Lowest energy at 4 flux quanta per cell in a rectangular lattice with plane group p2mm

A spinless charge in the infinite plane has H = (−i∇ − A)² + V, with

V = −0.2 C₁ − 0.2 C₂ − 0.2 C₃
C₁ = cos x
C₂ = cos y
C₃ = cos x cos y

The coordinates are the phases bᵢ·r of the cell's reciprocal basis, so ∇² = ∂x² + 2∂y², with energies in units of ħ²b₁²/2m. Reciprocal vectors G = (h, j) have integer entries, and |G|² = h² + 2j². Lengths are in units of 1/b₁. The field B = curl A is uniform, and B times the cell's area is 2π × 4. Bound the bottom E₀ of the spectrum.

Bounds are rounded outwards (lower ones down, upper ones up) unless marked ≈, and the factors exp(−X/2) and √(1 − exp(−X)) below are rounded up. Percentages come from the printed numbers.

The cell's area is 4π²/√2, so B ≈ 0.9003163, and without V the Landau levels are (2n + 1)B. Term by term, V ≥ v = −(0.2×1 + 0.2×1 + 0.2×1) = −0.6. Hence E₀ ≥ B + v ≥ 0.300. By the diamagnetic inequality, E₀ is also at least its value with no field, which plane waves put above −0.038. To mix the two, let K = (−i∇ − A)² ≥ B and write H = 0.8K + (0.2K + V). The bracket is at least the bottom of −0.2∇² + V, which plane waves put above −0.190. So E₀ ≥ 0.8B − 0.190 ≥ 0.530, better than either.

Let P project on the lowest Landau level. It turns a wave exp(iG·r) into exp(−X/2) times a unitary, with X = |G|²/2B. These are the waves of V and V²:

wave | G² | sum of coefficients' sizes ≤ | X | exp(−X/2) ≤
C₁ | 1 | 1 | 0.555 | 0.758
C₂ | 2 | 1 | 1.1107 | 0.574
C₃ | 3 | 1 | 1.666 | 0.435
C₄ = cos 2x | 4 | 1 | 2.22 | 0.330
C₅ = cos 2x cos y | 6 | 1 | 3.3322 | 0.189
C₆ = cos 2y | 8 | 1 | 4.44 | 0.109
C₇ = cos x cos 2y | 9 | 1 | 5.00 | 0.083
C₈ = cos 2x cos 2y | 12 | 1 | 6.66 | 0.036

So ‖PVP‖ ≤ 0.2×0.758 + 0.2×0.574 + 0.2×0.435 = 0.3534. Each wave leaks out of the level with amplitude √(1 − exp(−X)), so the squared coupling to higher levels is at most (0.2×0.653 + 0.2×0.819 + 0.2×0.901)² ≤ 0.226. It's also at most ‖PV²P‖, and
V² = 0.05 + 0.04 C₁ + 0.04 C₂ + 0.08 C₃ + 0.03 C₄ + 0.04 C₅ + 0.03 C₆ + 0.04 C₇ + 0.01 C₈
makes that at most 0.05 + 0.04×0.758 + 0.04×0.574 + 0.08×0.435 + 0.03×0.33 + 0.04×0.189 + 0.03×0.109 + 0.04×0.083 + 0.01×0.036 ≤ 0.163. The two blocks of H are at least B − 0.3534 ≥ 0.5469 and 3B + v ≥ 2.1009. The 2×2 matrix with that diagonal and squared coupling 0.163 gives E₀ ≥ 0.448, which is no improvement. From above, the level's Gaussian state damps each wave by exp(−X). Centred at (0, 0)π, where C₁ ≈ 1.00, C₂ ≈ 1.00 and C₃ ≈ 1.00, it gives E₀ ≤ 0.682.

The unitaries for (1, 0) and (0, 1) commute up to exp(±2πi × 1/4), so they reduce to 4×4 clock and shift matrices, times phases exp(iθ₁) and exp(iθ₂). Now let P keep N levels. At each θ, Ritz's method gives an upper bound. Any E < (2N + 1)B + v is a lower one if no eigenvalue falls below it on subtracting [PV²P − (PVP)²]/[(2N + 1)B + v − E] (Schur). The best state's energy is stationary in θ, so a grid of half-spacing δ misses it by at most ½Σ|V(G)|(|h| + |j|)²δ² ≈ 0.600δ², an allowance that the lower bounds include.

N | (2N + 1)B + v | E₀ ≥ | E₀ ≤ | width/(B − E₀) | allowance for θ | time
1 | 2.10 | 0.636 | 0.678 | 17% | 0.0011 | 0.3 s
2 | 3.90 | 0.6514 | 0.6587 | 3.0% | 0.00013 | 1.1 s
4 | 7.50 | 0.65282 | 0.65314 | 0.13% | 1.4×10⁻⁵ | 1.8 s
8 | 14.71 | 0.652855 | 0.652870 | 0.0061% | 1.4×10⁻⁵ | 2.9 s

So 0.652855 ≤ E₀ ≤ 0.652870, and the lattice lowers the energy by between 0.247446 and 0.247462. The table's percentages take B − E₀ as 0.247446. The lowest level's upper bound alone finds 90% of the proved 0.247446. At other fields:

flux quanta | B | E₀ | B − E₀
0 | 0 | [−0.038, −0.037] | [0.037, 0.038]
2 | 0.4502 | [0.286, 0.288] | [0.162, 0.165]
4 | 0.9003163 | [0.652855, 0.652870] | [0.247446, 0.247462]
8 | 1.8006 | [1.434, 1.436] | [0.364, 0.367]